Weighted cluster bounds for the spinless t–V model on the lonsdaleite lattice at n = 1/2

Spinless fermions move on an infinite three-dimensional lattice with sites A, B, C and D in each cell. Each cell's bonds, with the far end's cell offset in brackets, are of two types:
  α: A–B, C–D
  β: B–C, C–B(1,0,0), C–B(0,1,0), D–A(0,0,1), D–A(1,0,1), D–A(0,1,1)
Each site has four bonds.

  H = Σ_bonds [−t T_ij + V q_i q_j],

with T_ij = c†_i c_j + h.c. and q_i = n_i − ½. Here t = 1 and V = 4. There are n = 1/2 fermions per site, or 2 per cell, and e is the ground-state energy per site. How well do clusters of 2 to 14 sites bound e from below?

Bounds are rounded outwards (lower ones down, upper ones up). Unless stated otherwise, gaps and percentages come from the printed numbers.

Single bonds. First write H as a sum of two-site operators h.
  α, 2 per cell: h = −T_12 + 4 q_1 q_2. With N = 0 to 2 fermions the lowest levels are 1, −2 and 1.
  β, 6 per cell: the same h as α.
The minima add, so e ≥ [2 × (−2) + 6 × (−2)]/4 = −4.0000.

Upper bounds come from trial states. Uncorrelated sites, filled at random, have energy 0. A Hartree–Fock state (densities that differ by up to 0.95 on equivalent sites) gives e ≤ −2.1618. Separate rods holding 19/24 of the bonds, in matrix-product states of bond dimension 20, give e ≤ −2.1147. A gap is the distance from a lower bound to −2.1618, relative to the energy 2.1618 gained over the uncorrelated sites.

Anderson's clusters. Averaging a ground state over the lattice's symmetries keeps its energy and gives equivalent terms equal means. All sites are equivalent. So if a cluster operator h has the same total coefficient, for each type of term, as one cell of H, then 4e = ⟨h⟩, which is at least the lowest level λ of h over all sectors of particle number. Particle–hole symmetry makes a chemical potential unnecessary. A cluster's means refer to the lowest state of h, or to a mixture if there are several. The table gives the lower bound on e when each total is shared equally, and when the shares are optimized. Sites are named by position, so B100 is site B of cell (1,0,0).
row | sites | shape | bonds | largest sector | equal weights | optimized | gap | seconds
(a) | A000 B000 C000 | path | 1α 1β | 3 | −3.1214 | −3.1214 | 44% | <0.1
(b) | B000 C000 D000 A001 | path | 1α 2β | 6 | −3.1214 | −3.1214 | 44% | <0.1
(c) | B000 C000 D000 B010 | star | 1α 2β | 6 | −2.4534 | −2.4534 | 13% | <0.1
(d) | B000 C000 D000 B010 B100 | star | 1α 3β | 10 | −2.3028 | −2.3028 | 6.5% | <0.1
(e) | C000 D000 B010 C010 D010 A011 | 6-ring | 2α 4β | 20 | −2.5836 | −2.5836 | 20% | <0.1
(f) | A000 B000 C000 D000 B010 B100 | tree | 2α 3β | 20 | −2.3472 | −2.2814 | 5.5% | <0.1
(g) | C010 D010 C100 D100 B110 C110 A111 | 6-ring, one dangling site | 2α 5β | 35 | −2.4282 | −2.3892 | 11% | <0.1
(h) | B000 C000 D000 A001 B010 A011 B100 | tree | 1α 5β | 35 | −2.3024 | −2.2719 | 5.1% | <0.1
(i) | C010 D010 C100 D100 B110 C110 D110 A111 | three 6-rings | 3α 6β | 70 | −2.3853 | −2.3853 | 10% | <0.1
(j) | B000 C000 D000 A001 B010 A011 B100 A101 | tree | 1α 6β | 70 | −2.2575 | −2.2575 | 4.4% | <0.1
(k) | C000 D000 A001 B001 C001 A011 B011 A101 B101 | three 6-rings, one dangling site | 4α 6β | 126 | −2.3155 | −2.2725 | 5.1% | 0.2
(l) | B010 C010 D010 B020 C100 A110 B110 C110 A111 | tree | 2α 6β | 126 | −2.3615 | −2.2120 | 2.3% | 0.3
(m) | C000 D000 B010 C010 D010 A011 B100 C100 D100 A101 | two 6-rings | 3α 8β | 252 | −2.4287 | −2.3149 | 7.1% | 0.2
(n) | B010 C010 D010 A011 B020 A021 C100 B110 C110 A111 | tree | 1α 8β | 252 | −2.2999 | −2.2252 | 2.9% | 0.3
(o) | C000 D000 B010 C010 D010 A011 B100 C100 D100 A101 B110 A111 | five 6-rings | 3α 12β | 924 | −2.3001 | −2.3001 | 6.4% | 0.1
(p) | B010 C010 D010 B020 C100 D100 A110 B110 C110 D110 A111 B111 | three 6-rings, four dangling sites | 5α 8β | 924 | −2.2826 | −2.2072 | 2.1% | 1
(q) | C010 D010 B020 C020 D020 A021 C100 D100 B110 C110 D110 A111 B120 A121 | seven 6-rings | 4α 14β | 3432 | −2.3024 | −2.2605 | 4.6% | 2
(r) | B010 C010 D010 A011 B020 A021 C100 D100 A110 B110 C110 D110 A111 B111 | three 6-rings, six dangling sites | 5α 10β | 3432 | −2.2822 | −2.1755 | 0.63% | 3
With equal weights (e), (f), (g), (i), (k), (l), (m), (n), (o), (p), (q) and (r) each lose to some smaller cluster. Optimized, (l) with 9 sites beats every equal-weight row. At equal size, optimized (f) beats (e), (h) beats (g), (j) beats (i), (l) beats (k), (n) beats (m), (p) beats (o) and (r) beats (q) despite having fewer bonds.

Number the sites as listed, from 1. Row (f) has bonds α 12 34, β 23 35 36. Its optimized weights round to
  h = −0.65 T_12 − 1.35 T_34 − 1.12 T_23 − 4.88(T_35 + T_36)/2 − 0.15 q_1 q_2 + 8.15 q_3 q_4 + 19.69 q_2 q_3 + 4.31(q_3 q_5 + q_3 q_6)/2.
With 0, 1, 2, … fermions the lowest levels are about 8.00, −9.128, −9.125, −8.29, −9.125, −9.128, 8.00. The proved minimum gives e ≥ −9.1276/4 = −2.2819. A separate certificate, not shown, has less rounded coefficients, and its own minimum over all particle numbers gives −2.2814.

Row (l) has bonds α 23 67, β 12 24 27 39 57 78. In its certificate, h is the sum over rows of the coefficient times the average of the operators.
operators | equal share | mean at equal shares (uncertified) | optimized coefficient, rounded
T_ij on α bonds, total −2:
  T_23 | 1/2 | 0.19 | −1.09
  T_67 | 1/2 | 0.30 | −0.91
T_ij on β bonds, total −6:
  T_12, T_24 | 1/3 | 0.36 | −3
  T_27 | 1/6 | 0.14 | −0.74
  T_39 | 1/6 | 0.75 | −0.3
  T_57, T_78 | 1/3 | 0.30 | −1.96
q_i q_j on α bonds, total 8:
  q_2 q_3 | 1/2 | −0.15 | 7.07
  q_6 q_7 | 1/2 | −0.22 | 0.93
q_i q_j on β bonds, total 24:
  q_1 q_2, q_2 q_4 | 1/3 | −0.22 | 3.57
  q_2 q_7 | 1/6 | −0.18 | 20.5
  q_3 q_9 | 1/6 | −0.24 | −0.07
  q_5 q_7, q_7 q_8 | 1/3 | −0.22 | 0
The levels are about 8.00, −8.07, −8.70, −8.846, −8.848, −8.848, −8.846, −8.70, −8.07, 8.00. The proved minimum gives e ≥ −8.8478/4 ≥ −2.2120. Equal weights let ⟨T_39⟩ exceed ⟨T_27⟩ by 0.61, and the optimum brings both to about 0.22.

Reweighting (l) gains 0.1495, or 75% of its gap at equal weights. By the unrounded bounds of separate runs, reweighting only q_i q_j gives 80% of that gain and only T_ij gives 50%.

The gap 0.0502 of (l) splits among the terms of H by the difference of their uncertified means:
term | coefficient per site | mean in the bound | in the best trial state | part of the gap
T_ij on α bonds | −0.5 | 0.2267 | 0.1583 | 0.034
T_ij on β bonds | −1.5 | 0.2233 | 0.1580 | 0.098
q_i q_j on α bonds | 2 | −0.2223 | −0.2307 | −0.017
q_i q_j on β bonds | 6 | −0.2199 | −0.2307 | −0.065

Result: −2.1755 ≤ e ≤ −2.1618, a gap of 0.63%. The lower bound comes from row (r), by a separate certificate that is not shown.